Glauber dynamics of the Ising antiferromagnet on the diamond lattice

Every site of the diamond lattice (each site has 4 neighbours) has a spin + or −. A configuration's weight has a factor 2/3 per bond with equal spins. At rate 1 each site is redrawn given the rest. Bound the generator's least nonzero decay rate Δ, for all large periodic systems whose sides are multiples of 6 cells.

All bounds and ranges are rounded outwards (lower limits down, upper ones up). The percentage width comes from the printed bounds.

Dobrushin's bound. A one-site difference between two coupled copies heals at rate 1. It spreads to a neighbour no faster than its influence, the total variation by which it changes that neighbour's law. So Δ ≥ 1 − Σ influence. Throughout, outside neighbours are treated as independent, even if shared or adjacent, which only adds cases. A site's law, as one neighbour (the partner) changes, with one row for each value of its odds:
other neighbours | odds +:− without the partner | P(+) if the partner is +, − | influence
+++ | 8:27 | 16/97, 4/13 | 180/1261
++− | 2:3 | 4/13, 1/2 | 5/26
+−− | 3:2 | 1/2, 9/13 | 5/26
−−− | 27:8 | 9/13, 81/97 | 180/1261
Here 1 − (4·5/26) gives Δ ≥ 3/13.

Pairs. Minus the generator is a sum H of projectors hₓ = 1 − (conditional average over site x), which commute unless adjacent, so H² ≥ H + Σ{h,h′} over bonds. Also {h,h′} ≥ −c(h + h′), with c the two sites' maximal correlation given the rest. The largest distinct values:
their odds without each other | joint weights | c²
2:3, 2:3 | [[4,9], [9,9]] | 45²/(13·18·13·18) = 25/676
So the largest c equals the largest influence, and this gains nothing on Dobrushin.

Clusters. A semidefinite program shares the products in H² among the bonds and the connected sets of k sites, so that each set's Σb{h,h′} + Σah is ≥ 0 for every boundary. Then Δ ≥ 1 − Σa, summed over the sets that contain a site.
k | shapes | boundary cases | Δ ≥ (each a constant) | Δ ≥ (each a depends on the neighbours) | unknowns in the latter | seconds
2 | 1 | 10 | 0.230 | 0.257 | 8 | 0.03
3 | 1 | 40 | 0.230 | 0.269 | 27 | 0.09
4 | 2 | 128 | 0.248 | 0.274 | 50 | 1
5 | 3 | 519 | 0.257 | 0.276 | 105 | 29
Without the positive products of non-neighbours, k = 5 gives 0.270.

Upper bound. Δ ≤ ⟨H²⟩/⟨H⟩ for any test function. Take Σεₓuₓ, with u = 1, −1 on +, − and ε alternating in sign. With dₓ = hₓuₓ, the ratio is 1 + 2Σ_bonds Re(ε*ε′)⟨dd′⟩/Σ_sites |ε|²⟨d²⟩. Each average lies between its extremes over all boundary conditions of a surrounding patch:
patch | ⟨d²⟩ | ⟨dd′⟩ | Δ ≤
8 sites (0.01 s) | 0.771 to 0.888 | 0.129 to 0.161 | 0.419
10 sites (0.01 s) | 0.783 to 0.884 | 0.131 to 0.161 | 0.408
14 sites (0.02 s) | 0.806 to 0.875 | 0.135 to 0.16 | 0.383
20 sites (0.3 s) | 0.824 to 0.867 | 0.14 to 0.157 | 0.355
Per cell, the last is 1 + (−8·0.14)/(2·0.867). So 0.276 ≤ Δ ≤ 0.355, a width of 22% of the upper bound.